Free energy of the Ising model with couplings of both signs on the stacked triangular lattice with two types of bond

The infinite stacked triangular lattice has a site at each integer (x,y,z). Sites that differ by (1,0,0), (0,1,0) or (1,−1,0) share a bond of type 1, and those that differ by (0,0,1) share a bond of type 2. Each site has a spin + or −, and δᵢⱼ is 1 for equal spins and 0 otherwise. The Boltzmann weight has a factor (8/7)^δᵢⱼ for each bond of type 1 and (10/11)^δᵢⱼ for each bond of type 2. Up to a shift of the energy's zero, that is H = −ΣJσᵢσⱼ with βJ₁ = 0.067 and βJ₂ = −0.048. Z sums these weights on a box of N sites with free boundaries. Bound p = lim (ln Z)/N, which is −βf per site.

Bounds are rounded outwards (lower ones down, upper ones up). Gaps and percentages come from the printed numbers.

The best product state found is uniform. By Gibbs–Bogoliubov, p is at least any state's entropy plus its mean log weight, here ln 2 + (3/2) ln(8/7) + (1/2) ln(10/11), so p ≥ 0.8457.

Order the sites by z, then y, then x, and write the weight as a product of one factor W per site, which depends on that site and on a few earlier ones, its shield. Summing over the last site turns its W into a number R(shield), and so on backwards, so each site multiplies Z by between min R and max R. Moving a positive factor from some sites in one W to their translates in another leaves p unchanged, and can make R more even. Site 0 is the origin, and its shield is the first k of 1, 2, … = (−1,0,0), (1,−1,0), (0,−1,0), (0,0,−1), (2,−1,0), (0,1,−1), (−1,1,−1), (1,0,−1), (−1,2,−1), (1,1,−1), (3,−1,0), (−2,0,0), (0,2,−1), (−2,2,−1). Shield states are listed up to reversing all spins.

With nothing moved, only the sites that interact with site 0 matter.
W = (8/7)^(δ₀₁ + δ₀₂ + δ₀₃) · (10/11)^δ₀₄, so R(++++) = 1.357 + 1 = 2.357, R(+++−) = 1.493 + 0.909 = 2.402, R(++−+) = R(+−++) = R(+−−−) = 1.187 + 1.143 = 2.330, R(++−−) = R(+−+−) = R(+−−+) = 1.306 + 1.039 = 2.345.
Hence, rounding outwards, 2.330 ≤ e^p ≤ 2.402, and 0.845 ≤ p ≤ 0.877.

At k = 4, move factors from 1,3 to 0,2 and 2,3 to 0,1.
W = (8/7)^(δ₀₁ + δ₀₂ + δ₀₃) · (10/11)^δ₀₄ · (75/74)^(δ₀₁ + δ₀₂ − δ₁₃ − δ₂₃), so R(++++) = 1.357 + 0.974 = 2.331, R(+++−) = 1.493 + 0.885 = 2.378, R(++−+) = 1.220 + 1.143 = 2.363, R(++−−) = 1.342 + 1.039 = 2.381, R(+−++) = R(+−−−) = 1.187 + 1.143 = 2.330, R(+−+−) = R(+−−+) = 1.306 + 1.039 = 2.345.
Hence, rounding outwards, 2.330 ≤ e^p ≤ 2.381, and 0.845 ≤ p ≤ 0.868.

Next, arbitrary moved factors are optimized for each side separately, the lower one by a local search. The upper bound is then the Markov entropy decomposition, which replaces the entropy per site by that of a site given its shield. Gaps are relative to Δ = p − 0.8458, the gain over uniformly random states, which is 0.0086 at the midpoint of the best bounds.
k | shield states | p ≥ | p ≤ | gap/Δ | time
4 | 8 | 0.845 | 0.867 | 256% | 0.06 s
5 | 16 | 0.848 | 0.861 | 151% | 0.07 s
6 | 32 | 0.8504 | 0.8591 | 101% | 0.07 s
7 | 64 | 0.8505 | 0.8587 | 95% | 0.1 s
8 | 128 | 0.8532 | 0.8556 | 28% | 0.1 s
10 | 512 | 0.8535 | 0.8556 | 24% | 0.2 s
12 | 2,048 | 0.8535 | 0.8552 | 20% | 2 s
14 | 8,192 | 0.8537 | 0.8550 | 15% | 6 s

Adding (1,0,−1) at k = 8 divides the gap by 3.4. The table's lower bounds first beat the product state's at k = 5. The Bethe approximation, 0.8536, lies 1.2% of Δ below the best lower bound. At k = 10, the upper bound is 0.877 with nothing moved, no better with one-site factors and 0.8556 with pairs, as with all factors.

The local distribution that attains the k = 14 upper bound has, uncertified, ⟨δᵢⱼ⟩ = 0.542 on type 1 and ⟨δᵢⱼ⟩ = 0.469 on type 2, against 0.500 and 0.500 in the product state. With the weight (10/11)^(δᵢⱼ) changed to w^(δᵢⱼ), w = 100/121 gives p ≤ 0.8115 and w = 1 gives p ≤ 0.9009. As p is convex in ln w, with slope ⟨δᵢⱼ⟩ on type 2, chords to p ≥ 0.8537 prove 0.442 ≤ ⟨δᵢⱼ⟩ ≤ 0.496, averaged over bonds of type 2.